The Hartree–Fock weight in TiH₄, from energy moments

TiH₄ is a regular tetrahedron with twofold axes x, y and z. It has Ti–H = 1.69 Å. Ĥ is the Coulomb Hamiltonian of 8 electrons (18 more are frozen) in 9 orbitals: 4a₁² 3t₂⁶ of Hartree–Fock (RHF) in def2-TZVP, and the lowest 5 of the 6 virtual combinations closest to the MINAO space. Its rounded integrals define a finite-basis problem, not the continuum one. Energies are in mEh, with totals counted from E(RHF) = −850.602 Eh. The Fock levels are 4a₁ −482 (67% on H), 3t₂ −454 (70% on H), 1e 87 (100% on Ti) and 4t₂ 119 (71% on Ti). Percentages are uncertified weights of orbitals on sets of like atoms and, below, of vectors in excitations i → a of the RHF determinant (only the largest are listed).

ψ is the lowest of 1368 ¹A states (in D₂), with energy E₀. Bound w = |⟨Φ|ψ⟩|², for the RHF determinant Φ, from its Lanczos coefficients a_k (diagonal) and b_k, which encode its energy moments, and a sharp floor under the second level. Bounds are rounded outwards. Widths are taken from the printed bounds; other table entries, intermediate steps and diagnostics use unrounded values.

As exceptions, (V/D)², the share of the variance and the share of the slack come from the printed numbers.

The second ¹A level (87% 4a₁ → 1e), rounded down, is β = 155. A verified Cholesky factorization of Ĥ − β plus a rank-one term proves that only ψ lies below it (this step needs the whole matrix, and is not timed below). So w is Φ's whole weight below 155. These are the heaviest excitations in ψ, each with the norm V and mean energy D of its part of ĤΦ, and the first-order weight (V/D)² (all uncertified):
excitation | coupling V | energy D | (V/D)² | weight in ψ
3t₂² → 4t₂² | 198 | 925 | 0.046 | 0.054
3t₂ → 4t₂ | 0 | – | 0 | 0.0071
4a₁ 3t₂ → 4t₂² | 54 | 724 | 0.0056 | 0.0039
4a₁² → 4t₂² | 40 | 833 | 0.0023 | 0.0013
3t₂³ → 4t₂³ | 0 | – | 0 | 0.00098

Their V² make up 98% of the variance, b₁² = 211.70². With a₁ = 0, Cantelli's inequality gives w ≥ 155²/(155² + 211.70²) ≈ 0.348. Next, a₂ = 954.08, so the Ritz values are 477.04 ∓ √(477.04² + 211.70²) = −44.86 and 998.94. As E₀ is below the first, averaging (Ĥ − 998.94)² in Φ gives w ≤ (211.70² + 998.94²)/1043.80² ≈ 0.958 (Gauss). For the other side, the pivots of the Lanczos matrix minus β start from d₁ = −155, with d₂ = 954.08 − 155 + 211.70²/155 = 1088.2. Closing the chain with a* = β + b₂²/d₂ = 155 + 522.29²/1088.2 = 405.7 makes β an eigenvalue, with the levels −90.6, 155 and 1295.3 (Gauss–Radau) and the lowest eigenvector (1, −0.4278, 0.4502). No spectrum with these moments has less weight below β (Chebyshev–Markov–Stieltjes), so w ≥ 1/(1 + 0.4278² + 0.4502²) ≈ 0.721.

Repeating this for 10 steps (8 ms to find a_k and b_k), the lowest levels also enclose E₀ (Lehmann, Ritz). The last column uses the uncertified w = 0.92834:
k | a_k | b_k | d_k | a* | E₀ ≥ | E₀ ≤ | w ≥ | w ≤ | width/(1 − w)
1 | 0 | 212 | −155 | −134 | −289.2 | 0 | 0.348 | 1 | 9.1
2 | 954 | 522 | 1088 | 406 | −90.6 | −44.8 | 0.721 | 0.958 | 3.3
3 | 2006 | 868 | 1600 | 626 | −61.1 | −51.3 | 0.872 | 0.942 | 0.98
4 | 2162 | 1158 | 1535 | 1028 | −56.1 | −52.8 | 0.908 | 0.936 | 0.39
5 | 2181 | 1050 | 1152 | 1112 | −54.9 | −53.5 | 0.918 | 0.932 | 0.20
6 | 2853 | 1747 | 1741 | 1909 | −54.49 | −53.84 | 0.9225 | 0.9298 | 0.10
7 | 4510 | 1473 | 2601 | 989 | −54.18 | −53.95 | 0.9260 | 0.9289 | 0.040
8 | 2894 | 1223 | 1905 | 940 | −54.057 | −53.988 | 0.92751 | 0.92849 | 0.014
9 | 2921 | 1102 | 1981 | 768 | −54.016 | −53.998 | 0.92811 | 0.92838 | 0.0038
10 | 2850 | 1324 | 2081 | 997 | −54.0056 | −54.0004 | 0.928269 | 0.928354 | 0.0012

At k = 3, 80% of the slack is in the lower bound, whose spectrum puts 0.085 at 155. The true second level has no weight, and the heaviest excited levels have 0.019 at 342 (52% 3t₂ → 4t₂), 0.011 at 665 (47% 3t₂² → 4t₂²) and 0.021 at 805 (30% 3t₂² → 4t₂²), uncertified. Lowering β to 50 or −12 would leave w ≥ 0.736 or 0.339. Knowing E₀ = −54.00 would give Eckart's w ≥ 155/209.00 ≈ 0.741, and Gordon's w ≤ 1/(1 + (54.00/211.70)²) ≈ 0.939, and then [0.899, 0.933] at k = 2, [0.9212, 0.9299] at k = 3 and [0.9254, 0.9288] at k = 4.

Varying Ti–H, with new orbitals each time:
Ti–H | b₁ | a₂ | b₂ | β | w ≥ (Cantelli) | w at k = 2 | w later | heaviest excitation
1.50 Å | 210 | 1024 | 466 | 193 | 0.458 | [0.819, 0.963] | [0.9426, 0.9457] at k = 6 | 4.1% 3t₂² → 4t₂²
1.69 Å | 212 | 954 | 522 | 155 | 0.348 | [0.721, 0.958] | [0.9260, 0.9289] at k = 7 | 5.4% 3t₂² → 4t₂²
1.90 Å | 220 | 877 | 569 | 104 | 0.182 | [0.540, 0.947] | [0.8960, 0.8994] at k = 8 | 7.6% 3t₂² → 4t₂²
2.00 Å | 226 | 844 | 587 | 80 | 0.111 | [0.433, 0.941] | [0.8785, 0.8809] at k = 9 | 8.9% 3t₂² → 4t₂²

So w falls at each step from 1.50 Å to 2.00 Å.